How much charge puts CaH²⁰⁺'s 2pπ level at −50?

An electron in ℝ³ has H = −½Δ − λ(20/r_A + 1/r_B) in atomic units, with A and B fixed 0.4 apart. 2pπ is the lowest level with axial angular momentum 1. We enclose the coupling λ at which its energy is −50.

Bounds are rounded outwards (lower ones down, upper ones up), and the denominator ⟨P·WP⟩ is rounded down. Gaps come from the printed bounds.

Put ξ = (r_A+r_B)/0.4, η = (r_B−r_A)/0.4 and ψ = (x+iy)e^(−2ξ)P(ξ,η), with AB along z. Times 2r_Ar_B, the equation becomes LP = λWP, with W = 8.4ξ + 7.6η ≥ 0.8 and
LP = −(ξ²−1)(P_ξξ − 4P_ξ) − 4ξ(P_ξ − 2P) − (1−η²)(P_ηη − 4P) + 4ηP_η.
L is symmetric for the weight [(ξ²−1)(1−η²)]e^(−4ξ), under which ξ and η are independent, with ⟨ξ⟩ = 31/20, ⟨ξ²⟩ = 51/20, ⟨η²⟩ = 1/5, ⟨η⁴⟩ = 3/35, ⟨η⁶⟩ = 1/21, ⟨η⁸⟩ = 1/33, ⟨η¹⁰⟩ = 3/143 and ⟨η¹²⟩ = 1/65.

λ is the lowest eigenvalue of this problem, and Temple's bound needs a floor ρ under the second. The values of 1/λ are the eigenvalues of the attraction relative to −½Δ + 50. For one charge Z they are (1/10)Z times 1/2 (once), 1/3, 1/4, …, from hydrogen's levels at m = 1. By Weyl's inequality, the sum's second is at most A's second plus B's first. So 1/λ₂ ≤ (2)(1/3) + (1/10)(1/2), and ρ = 60/43 will do. Adding the two top ones already gives λ ≥ 20/21.

L acts as
L(1) = 4 + 8ξ − 4η²,
L(η) = 8η + 8ξη − 4η³,
L(η²) = −2 + 14η² + 8ξη² − 4η⁴,
L(η³) = −6η + 22η³ + 8ξη³ − 4η⁵,
L(η⁴) = −12η² + 32η⁴ + 8ξη⁴ − 4η⁶,
so P = 5 + 9η + 9η² + 6η³ + 2η⁴ has LP = 2 + 40ξ + 36η + 72ξη + 82η² + 72ξη² + 96η³ + 48ξη³ + 28η⁴ + 16ξη⁴ − 24η⁵ − 8η⁶ and WP = 42ξ + 38η + 75.6ξη + 68.4η² + 75.6ξη² + 68.4η³ + 50.4ξη³ + 45.6η⁴ + 16.8ξη⁴ + 15.2η⁵.
Then ⟨P·LP⟩/⟨P·WP⟩ ≈ 1358.67/1389.30, the mean, is between 0.9779 and 0.978, so λ ≤ 0.978. The residual f = LP − 0.98WP is
2 − 1.16ξ − 1.24η − 2.088ξη + 14.968η² − 2.088ξη² + 28.968η³ − 1.392ξη³ − 16.688η⁴ − 0.464ξη⁴ − 38.896η⁵ − 8η⁶.
Averaged over η, f² is about 14.07 − 12.14ξ + 4.342ξ², and its exact coefficients give ⟨f²⟩ ≤ 6.33. The variance is at most ⟨f²/W⟩/⟨P·WP⟩, and W ≥ 0.8 puts that under 6.33/(0.8×1389.30) ≤ 0.00570. Temple's bound, mean − variance/(ρ − mean), is λ ≥ 0.9779 − 0.00570/(60/43 − 0.978) ≥ 0.964.

Goerisch's device recovers what W ≥ 0.8 wastes: for any polynomial w, ⟨f²/W⟩ ≤ 2⟨fw⟩ − ⟨Ww²⟩ + ⟨(f−Ww)²⟩/0.8. From 7.92 at w = 0, the best w of degrees (0,1) in ξ and η gives 5.89 (λ ≥ 0.9677), (1,2) gives 4.54 (λ ≥ 0.9700), (1,4) gives 0.914 (λ ≥ 0.9763), (2,6) gives 0.431 (λ ≥ 0.9771) and (4,8) gives 0.415 (λ ≥ 0.9771).

At w = 0, dropping any term but the 5 from 5 + 9η + 9η² + 6η³ + 2η⁴ leaves only λ ≤ 1.11 without 9η, only λ ≤ 1.03 without 9η², [0.308, 0.993] without 6η³ and [0.902, 0.980] without 2η⁴.

Lehmann's method maximizes Temple's bound over all P of given degrees in ξ and η, still with ρ = 60/43. The small w has the same degrees as P, and the large w, which the gap refers to, one more in ξ and two more in η. Each row raises whichever degree turns out to help more.
degrees | λ ≥ (small w) | λ ≥ (large w) | λ ≤ | gap/λ | time
(0,0) | none | 0.382 | 1.199 | 84% | 1 ms
(0,1) | 0.444 | 0.936 | 1.025 | 9.1% | 2 ms
(0,2) | 0.909 | 0.969 | 0.985 | 1.6% | 3 ms
(0,3) | 0.9654 | 0.9757 | 0.9782 | 0.26% | 4 ms
(0,4) | 0.97527 | 0.97727 | 0.97763 | 0.037% | 6 ms
(0,5) | 0.97643 | 0.97746 | 0.97760 | 0.014% | 8 ms
(1,5) | 0.977464 | 0.977539 | 0.977559 | 0.0020% | 20 ms
(1,6) | 0.9775004 | 0.9775493 | 0.9775575 | 0.00084% | 30 ms
(2,6) | 0.9775504 | 0.9775554 | 0.9775566 | 0.00012% | 70 ms

By scaling, charges 20 and 1 at the distance 0.4λ have the energy (−50)/λ². By the virial theorem, distance times energy falls as they part, so CaH²⁰⁺ at 0.4 has 2pπ below (−50)/0.977557 ≤ −51.14.